A parabolic quantum dot with Rashba coupling in a magnetic field

An electron in the continuum plane has H = ½π² + ½r² + ½(σ_xπ_y − σ_yπ_x) + σ_z, with π = p + 0.75(−y, x) for a field B = 1.5, Pauli matrices σ and ħ = m = e = 1. Enclose E, the second level with J = L_z + σ_z/2 = 1/2.

Bounds, including intermediate ones, are rounded outwards (lower ones down, upper ones up). Relative gaps come from the printed numbers.

The Fock–Darwin frequencies are Ω = √(1 + 0.5625) = 1.25 and Ω ± B/2 = 2 and 0.5. With n₊ and n₋ circular quanta, L_z = n₊ − n₋ and the energy is 1.25 + 2n₊ + ½n₋ + σ_z. The coupling raises n₊ while turning ↑ to ↓, with the squared element (0.5·2)²(n₊ + 1)/1.25 = 0.8(n₊ + 1), and raises n₋ while turning ↓ to ↑, with 0.05(n₋ + 1). The sector is a chain with energies aᵢ and bonds bᵢ from i to i + 1:
i | n₊, n₋, spin | aᵢ | bᵢ²
0 | 0, 0, ↑ | 2.25 | 0.8
1 | 1, 0, ↓ | 2.25 | 0.05
2 | 1, 1, ↑ | 4.75 | 1.6
3 | 2, 1, ↓ | 4.75 | 0.1
4 | 2, 2, ↑ | 7.25 | 2.4
5 | 3, 2, ↓ | 7.25 | 0.15
6 | 3, 3, ↑ | 9.75 | 3.2
7 | 4, 3, ↓ | 9.75 | 0.2

Cutting the chain gives upper bounds. For lower bounds, Cauchy–Schwarz trades each bond b of the tail for shifts −w and −b²/w of its two sites. If the tail then stays above ε, there are at most as many levels below ε as negative pivots dᵢ = aᵢ − ε − bᵢ²/dᵢ₊₁.

Keep 3 sites, with w alternating between 1 and 0.032 from b₂ on. Site 3 becomes 4.75 − 0.032 − 1.6/1 ≥ 3.118, and site 4 becomes 7.25 − 1 − 0.1/0.032 ≥ 3.125. Every two sites these rise by 1.7 and 0.94. At ε = 3.106:
  d₂ = 1.644 − 1 ≈ 0.644
  d₁ = −0.856 − 0.05/0.644 ≈ −0.93364
  d₀ = −0.856 + 0.8/0.93364 ≈ 0.00086
With one negative pivot, E ≥ 3.106. The plain cut at ε = 3.130 has
  d₂ = 1.62
  d₁ = −0.88 − 0.05/1.62 ≈ −0.91086
  d₀ = −0.88 + 0.8/0.91086 ≈ −0.0017
With two negative pivots, E ≤ 3.130.

Keep 6 sites, with w alternating between 0.025 and 0.49 from b₅ on. Site 6 becomes 9.75 − 0.49 − 0.15/0.025 ≥ 3.26000000, and site 7 becomes 9.75 − 0.025 − 3.2/0.49 ≥ 3.19438775. Every two sites these rise by 0.50 and 0.87. At ε = 3.10692510:
  d₅ = 4.1430749 − 0.025 ≈ 4.118075
  d₄ = 4.1430749 − 2.4/4.118075 ≈ 3.560278
  d₃ = 1.6430749 − 0.1/3.560278 ≈ 1.61498721
  d₂ = 1.6430749 − 1.6/1.61498721 ≈ 0.65235498
  d₁ = −0.8569251 − 0.05/0.65235498 ≈ −0.933570487
  d₀ = −0.8569251 + 0.8/0.933570487 ≈ 0.000000018
With one negative pivot, E ≥ 3.10692510. The plain cut at ε = 3.10692599 has
  d₅ = 4.14307401
  d₄ = 4.14307401 − 2.4/4.143074 ≈ 3.563794
  d₃ = 1.64307401 − 0.1/3.563794 ≈ 1.61501403
  d₂ = 1.64307401 − 1.6/1.61501403 ≈ 0.65237054
  d₁ = −0.85692599 − 0.05/0.65237054 ≈ −0.933569549
  d₀ = −0.85692599 + 0.8/0.933569549 ≈ −0.000000011
With two negative pivots, E ≤ 3.10692599.

In exact arithmetic, with gaps relative to the oscillator energy 1.25:
sites | first w | lower | upper | relative gap | seconds
2 | 0.097 | 3.097 | 3.145 | 0.038 | 0.03
3 | 1 | 3.106 | 3.130 | 0.019 | 0.04
4 | 0.029 | 3.10689 | 3.10779 | 7.2e-4 | 0.04
5 | 0.59 | 3.10692 | 3.10705 | 1.0e-4 | 0.05
6 | 0.025 | 3.10692510 | 3.10692599 | 7.1e-7 | 0.05
8 | 0.023 | 3.10692513147 | 3.10692513171 | 1.9e-10 | 0.05

The eigenstate's weights on sites 0 to 5 are about 0.4779, 0.4387, 0.0515, 0.0316, 2.5e-4 and 3.5e-5 (uncertified). They give ⟨σ_z⟩ ≈ 0.059.

The lowest level at six values of J:
J | without the coupling | lower | upper
3/2 | 4.25 | 2.97708 | 2.97709
1/2 | 2.25 | 1.34700 | 1.34701
−1/2 | 0.25 | 0.22730 | 0.22731
−3/2 | 0.75 | 0.70508 | 0.70509
−5/2 | 1.25 | 1.18332 | 1.18333
−7/2 | 1.75 | 1.66199 | 1.66200
Of these, J = −1/2 is the lowest. Any other J has n₊ ≥ 2 or n₋ ≥ 4, so its quanta carry at least 2. Completing squares with a share 0.2 of that energy absorbs the coupling, and leaves at least 1.25 + 0.8·2 + min(1 − 0.4/0.2, −1 − 0.1/0.2) ≥ 1.350, so J = −1/2 is the ground state.